Two biased qubits with XY exchange, and one mode with transverse coupling

With Pauli matrices X, Y, Z and an untruncated oscillator a, in units of a's quantum,
H = 0.1(X₁ + X₂) + 0.5Z₁ + Z₂ + 0.5(X₁X₂ + Y₁Y₂) + a†a + 0.4(X₁ + X₂)(a + a†).
Bound the ground energy E from below, by sums of squares and by constraints on the ground state's moments.

Bounds are rounded outwards (lower ones down, upper ones up). Gaps and percentages come from the printed numbers.

H is real. A Ritz state with up to 8 quanta gives E ≤ −1.62889356, which is S ≈ 0.119 below the uncoupled level at −1.510. Dropping the square A†A with A = 0.4(X₁ + X₂) + a leaves −0.32 + 0.1(X₁ + X₂) + 0.5Z₁ + Z₂ + 0.18X₁X₂ + 0.5Y₁Y₂, so E ≥ −1.8663, a gap of 2.0 S.

Any other squares A†A may be dropped too, if what remains acts on the qubits alone. Letting A combine a, a† and qubit operators of the same symmetry gives −1.6309, closing 99% of that gap. Further terms in A, the best pair first, with the runners-up in brackets:
X₁X₂a and X₁X₂a†: −1.62904, 99.9% closed (in their place, the pair with Z₁a would reach about −1.62913 and that with Z₁Z₂a −1.62934).

Pruned and rounded, such a certificate is H = R + Σ Qᵢⱼvᵢ†vⱼ, with Q positive semidefinite and given by its lower triangle:
v = (X₁, iY₁, X₂, iY₂, Z₂, a, a†),
Q = [0.26; −0.219, 0.214; 0.313, −0.288, 0.399; −0.305, 0.296, −0.401, 0.413; −0.04, 0.05, −0.062, 0.07, 0.017; 0.291, −0.119, 0.246, −0.165, 0.033, 0.928; 0.109, −0.119, 0.154, −0.165, −0.033, 0, 0.072].
Expanding reproduces H's terms with oscillators, here up to adjoints:
X₁a: 0.291 + 0.109 = 0.4
X₂a: 0.246 + 0.154 = 0.4
a†a: 0.928 + 0.072 = 1
iY₁a: 0.119 − 0.119 = 0
iY₂a: 0.165 − 0.165 = 0
Z₂a: 0.033 − 0.033 = 0
What remains is R = −1.375 + 0.1X₁ + 0.062Z₁ − 0.04X₂ + 0.198Z₂ − 0.126X₁X₂ + 0.08X₁Z₂ − 0.092Y₁Y₂, whose lowest eigenvalue gives E ≥ −1.64. This short version closes 95% of the first gap.

Allowing every A that is linear in the oscillator is the same as minimizing ⟨H⟩ over moments of degree 2 with all ⟨A†A⟩ ≥ 0, and gives −1.62889385. An eigenstate also has ⟨[H, O]⟩ = 0.
A ground state has ⟨O†[H, O]⟩ ≥ 0 as well, since O cannot lower its energy. One case limits the fourth moment:
O = a²: ⟨0.8(X₁a†²a + X₂a†²a) + 2a†²a²⟩ ≤ 0.

In the table O runs over the products whose commutator fits the degree, and ⟨Oᵢ†[H, Oⱼ]⟩ is a positive matrix.
constraints | moments | lower bound | gap/S | time
degree 2: squares | 51 | −1.62889385 | 2.4e-6 | 20 ms
and [H, O] | 51 | −1.62889372 | 1.3e-6 | 20 ms
and O†[H, O] | 51 | −1.62889372 | 1.3e-6 | 60 ms
degree 4: squares alone | 125 | −1.62889385 | 2.4e-6 | 50 ms
and O†[H, O] for O = a² | 125 | −1.62889377 | 1.8e-6 | 60 ms
and [H, O] | 125 | −1.62889367 | 9.2e-7 | 70 ms
and O†[H, O] | 125 | −1.62889357* | 8.4e-8 | 0.2 s
*Proved, but the solver was too inaccurate to tell whether these constraints give more.
Squares of degree 4 alone gain nothing, as their quartic terms cannot cancel. The solver's residuals are bounded with the ground state's ‖aᵏψ‖ ≤ 0.8ᵏ, which follows from taking those powers for O. Maximizing ⟨H⟩ under the last row's constraints gives E ≤ −1.6288935 with no trial state.

With ⟨H⟩ held below the Ritz bound, the sixth row encloses these moments of the equal mixture of ground states:
moment | first row's optimum (uncertified) | proved
⟨X₁⟩ | −0.271 | [−0.2706, −0.2705]
⟨Z₁⟩ | −0.898 | [−0.8980, −0.8979]
⟨X₂⟩ | −0.067 | [−0.0666, −0.0665]
⟨Z₂⟩ | −0.973 | [−0.9733, −0.9732]
⟨X₁X₂⟩ | 0.126 | [0.1261, 0.1262]
⟨Y₁Y₂⟩ | −0.048 | [−0.0478, −0.0477]
⟨X₁a⟩ | −0.224 | [−0.2243, −0.2242]
⟨X₂a⟩ | −0.132 | [−0.1319, −0.1318]
⟨a²⟩ | 0.142 | [0.1424, 0.1425]